Bounds on the spread of a π₅ hole in 5-hydroxyindole

5-Hydroxyindole, C₈H₇NO, has the SMILES Oc1ccc2[nH]ccc2c1, whose order numbers its heavy atoms. It is held planar, with these (y, z) in Å: O1 (0.64, −3.27), C2 (0.25, −1.95), C3 (−1.15, −1.72), C4 (−1.65, −0.42), C5 (−0.73, 0.63), N6 (−0.94, 2.00), C7 (0.29, 2.64), C8 (1.29, 1.71), C9 (0.67, 0.42), C10 (1.16, −0.91), H on O1 (1.61, −3.31). The other hydrogens lie on the outer bisectors, with C–H = 1.09 Å and N–H = 1.01 Å. Ĥ is the Coulomb Hamiltonian of 8 of its 12 valence π electrons (62 electrons in all are frozen) in 8 orbitals: π₃² π₄² π₅² π₆² of Hartree–Fock (RHF) in 6-31G, and the 4 virtual π combinations closest to the STO-3G space. Its rounded integrals define a finite-basis problem, not the continuum one. Energies are in eV, with totals counted from E(RHF) = −436.152 Eh. The Fock levels are π₃ −12.06 (20% on O1), π₄ −10.55 (26% on C8), π₅ −7.85 (24% on C10), π₆ −7.76 (24% on C3), π₇ 5.45 (22% on C4), π₈ 7.05 (33% on C2), π₉ 9.06 (33% on C8) and π₁₀ 12.84 (21% on C9). Percentages are uncertified weights of orbitals on atoms and, below, of vectors in excitations i → a of the RHF determinant (only the largest are listed).

ψ is the lowest of 1764 ¹A′ states (in Cs). An electron is suddenly removed from π₅. Bound the probability F(t) that the ion is left less than t above ψ, from k Lanczos steps on the normalized hole state. Their diagonal and off-diagonal elements a_k and b_k are fixed by its first 2k energy moments (ψ comes from an untimed, verified diagonalization). Bounds are rounded outwards. Widths are taken from the printed bounds; other table entries, intermediate steps and diagnostics use unrounded values.

The π₅ spin orbital has occupation 0.9682, and its hole spreads over 2352 ²A″ states with mean a₁ = 8.456, against Koopmans' 7.85. The variance, b₁² = 2.799², is 16% π₃ π₅ → π₇, 12% π₃ π₆ → π₈ and 9.5% π₄ π₆ → π₇. By Cantelli, F(4) ≤ 2.799²/(2.799² + 4.456²) < 0.284 and F(16) ≥ 7.544²/(2.799² + 7.544²) ≈ 0.878.

With a₂ = 21.686 and b₂ = 4.724, the orthonormal polynomials at t = 10 are p₁ = 1.544/2.799 = 0.5516 and p₂ = (−11.686×0.5516 − 2.799)/4.724 = −1.9570. So a line at 10 can hold at most 1/(1 + 0.5516² + 1.9570²) ≈ 0.195. It does so when the Lanczos matrix is extended to 3×3 with the diagonal element 10 − 4.724×0.5516/(−1.9570) ≈ 11.3, which gives the rounded weights 0.7774 at 7.5, 0.1948 at 10 and 0.0278 at 24. By the Chebyshev–Markov–Stieltjes inequalities, its weight below t, without and with that line, encloses the true one: F(10) is in [0.777, 0.973]. No gap is needed.

The chain goes on with (a, b) = (27.0, 8.5), (33.1, 11.9), …, and 32 steps take 89 ms. The table bounds F(t), and its last row the most that any cell of a fine partition of the energy axis can hold:
t | k = 1 | k = 2 | k = 4 | k = 8 | k = 16 | k = 32
4 | [0, 0.284] | [0, 0.031] | [0, 0.001] | [0, 0.001] | [0, 0.001] | [0, 0.001]
6 | [0, 0.566] | [0, 0.140] | [0, 0.008] | [0, 0.001] | [0, 0.001] | [0, 0.001]
7 | [0, 0.788] | [0, 0.432] | [0, 0.045] | [0, 0.001] | [0, 0.001] | [0, 0.001]
8 | [0, 0.975] | [0.006, 0.968] | [0.337, 0.952] | [0.906, 0.947] | [0.941, 0.947] | [0.945, 0.947]
9 | [0.036, 1] | [0.532, 0.972] | [0.906, 0.953] | [0.944, 0.947] | [0.945, 0.947] | [0.945, 0.947]
10 | [0.233, 1] | [0.777, 0.973] | [0.932, 0.953] | [0.945, 0.947] | [0.945, 0.947] | [0.945, 0.947]
12 | [0.615, 1] | [0.896, 0.975] | [0.942, 0.956] | [0.945, 0.949] | [0.946, 0.948] | [0.946, 0.947]
16 | [0.878, 1] | [0.939, 0.984] | [0.946, 0.972] | [0.948, 0.968] | [0.951, 0.963] | [0.954, 0.958]
any one line | ≤ 1 | ≤ 0.97 | ≤ 0.96 | ≤ 0.95 | ≤ 0.95 | ≤ 0.72

Diagonalization (uncertified) finds the main lines 0.43 at 7.81 (49% π₆ hole), 0.52 at 7.83 (49% π₅ hole), 0.0048 at 17.65 (13% π₃ π₅ → π₇) and 0.0043 at 18.62 (13% π₃ π₆ → π₇). By k = 32, at least 28% of the π₅ hole is provably outside its strongest line.

For each hole, the same bounds on F at a window's two ends bound the weight in it:
hole | occupation | a₁ | b₁ | k | heaviest Ritz line | window | weight in it
π₃ | 0.988 | 12.29 | 2.63 | 32 | 0.777 at 11.03 | 9 to 13 | [0.778, 0.780]
π₄ | 0.977 | 10.99 | 2.65 | 32 | 0.897 at 10.19 | 8 to 12 | [0.900, 0.902]
π₅ | 0.968 | 8.46 | 2.80 | 32 | 0.515 at 7.83 | 6 to 10 | [0.945, 0.947]
π₆ | 0.966 | 8.39 | 2.60 | 32 | 0.525 at 7.81 | 6 to 10 | [0.948, 0.949]